A random-field ferromagnet on the Shastry–Sutherland lattice, repeating every 16 sites

The infinite Shastry–Sutherland lattice has sites (1,−2), (−2,−1), (2,1), (−1,2), repeated with periods (6,0) and (0,6), with metric R² = x² + y². Spins σ = ±1 have H = −Σ J σσ′ − Σ η σ, with bonds on the pairs at R² = 8 and those at 10. The couplings have periods (12,0) and (0,12). A cell's sites are a (1,−2), b (7,−2), c (−2,−1), d (4,−1), e (2,1), f (8,1), g (−1,2), h (5,2), i (1,4), j (7,4), k (−2,5), l (4,5), m (2,7), n (8,7), o (−1,8), p (5,8). Two letters name a bond, which may cross into the next cell. Unless listed, J = 1 and η = 0.

Sample 1: η = 1 on a; η = −2 on g; η = −4 on d; η = −5 on n; η = 5 on c, p.
Sample 2: η = −1 on c; η = 2 on h, k, o; η = 4 on d; η = −5 on a, g, m; η = 5 on b.
Sample 3: η = 1 on a, l; η = −2 on f, n; η = 2 on e; η = −3 on p; η = 4 on g.
Sample 4: η = −1 on h; η = 1 on l; η = −2 on d; η = 2 on e, k, m; η = 3 on a; η = −4 on b, p; η = 4 on f; η = 5 on i, n, o.

Bound each sample's ground-state energy per cell, E₀, over all configurations of the infinite lattice.

Per cell, E = −S + 2W, where S is the sum of the strengths |J| and |η|, and W is that sum over the broken (positive) terms. A path of bonds between opposite fields, written [a…b], must break a bond or an end's field. If such paths are weighted so that those through each term add to at most its strength, their total weight is at most W. Those tried here repeat no letter and have at most 6 terms.

Sample 1 has S = 62. Its shortest candidates have 3 terms ([ad], [cg], [dp], [np]), and the best weights give W ≥ 4. Breaking ad, cg, dp, np in every cell would pay for these, but gives [aon] no break. Allowing up to 4, 5 terms (15, 58 candidates) gives 9, 11.
The certificate puts weight 1 on [cg], [dp], [np], [aed], [cfg], [cbd], [cad], [nbp], [cokn], [njlp], [nomp]. So E₀ ≥ −62 + 2·11 = −40.
Setting σ = +1 on the whole cell breaks d, g, n (a single letter is a field), so W = 11 and E₀ = −40. The shortest paths proved 36% of W. A ground state can break terms with spare strength only at zero density, and here these are am, ao, bf, dh, eg, eh, ei, fh, fj, gi, gk, hj, hl, ik, il, im, jk, lm.

Sample 2 has S = 71. Its shortest candidates have 3 terms ([ad], [ao], [bc], [co], [gk], [mo]), and the best weights give W ≥ 5. Breaking ad, ao, gk, mo, c in every cell would pay for these, but gives [aed] no break. Allowing up to 4, 5 terms (36, 136 candidates) gives 11, 14.
The certificate puts weight 1 on [ao], [ad], [bc], [gk], [aed], [dpm], [gik], [gfh], [gco], [acfb], [bplm], [bnom], [dheg], [hlim]. So E₀ ≥ −71 + 2·14 = −43.
Setting σ = +1 only on b, d breaks ad, bc, bf, bn, bp, de, dh, dp, h, k, o, so W = 14 and E₀ = −43. The shortest paths proved 36% of W. Strength is spare on am, bd, ei, fj, hj, jk, jl, jn, kn, ko, np, a, b, m.

Sample 3 has S = 55. Its shortest candidates have 3 terms ([fg], [lp]), and the best weights give W ≥ 2. Breaking fg, lp in every cell would pay for these, but gives [aon] no break. Allowing up to 4, 5 terms (16, 84 candidates) gives 6, 7.
The certificate puts weight 1 on [fg], [lp], [aon], [edp], [fcg], [gkn], [eamp]. So E₀ ≥ −55 + 2·7 = −41.
Setting σ = +1 on the whole cell breaks f, n, p, so W = 7 and E₀ = −41. The shortest paths proved 29% of W.

Sample 4 has S = 80. Its shortest candidates have 3 terms ([ad], [bf], [bn], [de], [eh], [fh], [hl], [lp], [mp], [np]), and the best weights give W ≥ 8. Breaking ad, bf, bn, de, lp, mp, np, h in every cell would pay for these, but gives [acb] no break. Allowing up to 4 terms (55 candidates) gives 10.
The certificate puts weight 1 on [bn], [bf], [de], [eh], [lp], [mp], [np], [adb], [acb], [dhf]. So E₀ ≥ −80 + 2·10 = −60.
Setting σ = −1 only on b, d, p breaks ad, bc, bf, bn, de, dh, lp, mp, np, h, so W = 10 and E₀ = −60. The shortest paths proved 80% of W.

All this took 0.2 s, with the cell's paths already listed.